Certified bond orders and charges of as-indacene in the Hubbard model

The molecule is C₁₂H₈, with the SMILES C1=CC2=CC=C3C=CC=C3C2=C1. Its 12 carbons, numbered in that order, have one π orbital each, and the 14 bonds are 1–2–…–12, 1–12, 3–11 and 6–10. The Hamiltonian is H = −t Σ hᵢⱼ + U Σ nᵢ↑nᵢ↓, where hᵢⱼ = Σσ (c†ᵢσ cⱼσ + h.c.) hops along a bond. Here t = 1 and U = 1.5, so energies are in units of t.

Consider the lowest state of this finite lattice model with 12 π electrons and total spin S = Sᶻ = 0, or the equal mixture if there are several. We bound its expectation values of 12 local operators X, such as h₁₂, n₁, n₄↑n₄↓ and S₁·S₂. A bond's order is ⟨hᵢⱼ⟩/2.

Bounds are rounded outwards (lower ones down, upper ones up, after a tiny safety margin that can shift even round values). Ratios and percentages come from the printed numbers.

The Hückel levels are −2.461, −1.938, −1.414, −1, −0.832, −0.305, −0.239, 1, 1.414, 1.700, 1.756 and 2.319, so 12 free electrons close a shell below a gap of 0.066. Atom by atom, the frontier orbitals are (0.25, 0.41, −0.13, −0.10, 0.10, 0.13, −0.41, −0.25, 0.34, 0.36, −0.36, −0.34) at −0.305 and (0.20, −0.32, −0.28, 0.37, 0.37, −0.28, −0.32, 0.20, 0.37, −0.11, −0.11, 0.37) at −0.239. A Lanczos vector of spin 0 over 853,776 determinants shows that the lowest singlet has ⟨H⟩ ≤ −11.9070, against −11.5191 for the best determinant found, a correlation energy of 0.3879. So that singlet's ⟨X⟩ lies between the least and greatest values over all moments that obey its ceiling on ⟨H⟩, make ⟨A†B⟩ a positive semidefinite matrix, and have ⟨A†Z⟩ = 0 for Z = Σnᵢ − 12 and the total Sᶻ and S⁺. They are also invariant under spin rotations and the symmetry (1↔8, 2↔7, 3↔6, 4↔5, 9↔12, 10↔11). A and B run over 1, cᵢσ, nᵢ, nᵢ↑nᵢ↓, cᵢ↑cᵢ↓ and the spins Sᵢ and the families below, together with adjoints, spin-rotated images and i ↔ j.

level | added | moments | ⟨H⟩ ≥ | room under the ceiling | room/correlation energy | seconds for all X
1 | nᵢ↓cᵢ↑ on the 12 atoms | 360 | −12.6044 | 0.6974 | 180% | 3.1
2 | Sᶻᵢcⱼ↑ + S⁻ᵢcⱼ↓ on the 14 bonds | 818 | −12.2269 | 0.3199 | 82% | 15
3 | c†ᵢσ cⱼσ′ and cᵢσ cⱼσ′ on the 14 bonds | 1332 | −12.2171 | 0.3101 | 80% | 39
4 | stationarity conditions, ⟨[H, A†B]⟩ = 0, true of any eigenstate, for A and B of the form cᵢ↑ or nᵢ↓cᵢ↑ | 1414 | −12.2137 | 0.3067 | 79% | 62

Each end of each interval on ⟨X⟩ has its own verified certificate.

X | free electrons | level 1 | level 2 | level 3 | level 4 | symmetry-averaged trial state
h₁₂ | 1.581 | [0.33, 1.84] | [0.54, 1.76] | [0.560, 1.749] | [0.691, 1.653] | 1.359
h₁,₁₂ | 0.989 | [0.31, 1.83] | [0.51, 1.74] | [0.529, 1.726] | [0.670, 1.640] | 1.105
h₂₃ | 0.777 | [0.17, 1.70] | [0.34, 1.57] | [0.362, 1.555] | [0.529, 1.452] | 0.862
h₃₄ | 1.403 | [0.26, 1.76] | [0.57, 1.67] | [0.583, 1.655] | [0.740, 1.507] | 1.284
h₃,₁₁ | 0.928 | [0.12, 1.57] | [0.34, 1.38] | [0.356, 1.372] | [0.549, 1.205] | 0.885
h₁₂ − h₂₃ | 0.804 | [−1.17, 1.49] | [−0.90, 1.28] | [−0.872, 1.258] | [−0.687, 1.028] | 0.497
n₁ | 1.069 | [0.59, 1.45] | [0.73, 1.32] | [0.736, 1.311] | [0.881, 1.141] | 1.039
n₄ | 0.811 | [0.54, 1.35] | [0.64, 1.23] | [0.649, 1.223] | [0.772, 1.118] | 0.930
n₄↑n₄↓ | 0.165 | [0.00, 0.44] | [0.02, 0.35] | [0.028, 0.339] | [0.071, 0.283] | 0.165
n₁₀↑n₁₀↓ | 0.309 | [0.00, 0.48] | [0.05, 0.39] | [0.058, 0.385] | [0.103, 0.309] | 0.221
S₁·S₂ | −0.234 | [−0.67, 0.67] | [−0.50, 0.04] | [−0.487, 0.028] | [−0.420, 0.009] | −0.279
S₃·S₁₁ | −0.081 | [−0.64, 0.64] | [−0.36, 0.08] | [−0.339, 0.075] | [−0.305, 0.059] | −0.090

No level proves that bond 1–2 has a higher order than 2–3, that the interaction lowers ⟨S₁·S₂⟩, that atom 1 has a negative π charge or that atom 4 has a positive π charge, as in the trial state. Subtracting level 4's intervals of h₁₂ and h₂₃ would give [−0.761, 1.124], 1.10 times as wide as bounding the difference itself. Stationarity narrows the intervals by 12% for S₃·S₁₁ up to 55% for n₁.

A worse trial state raises the ceiling. At level 3 the interval for h₂₃ then grows like this:

ceiling raised by | room | interval | width/√room
0 | 0.3101 | [0.362, 1.555] | 2.1
0.3 | 0.6101 | [0.144, 1.716] | 2.0
0.9 | 1.2101 | [−0.154, 1.873] | 1.8
5 | 5.3101 | [−1.307, 2.001] | 1.4

From the first row to the third, the width goes as the room to the power 0.39.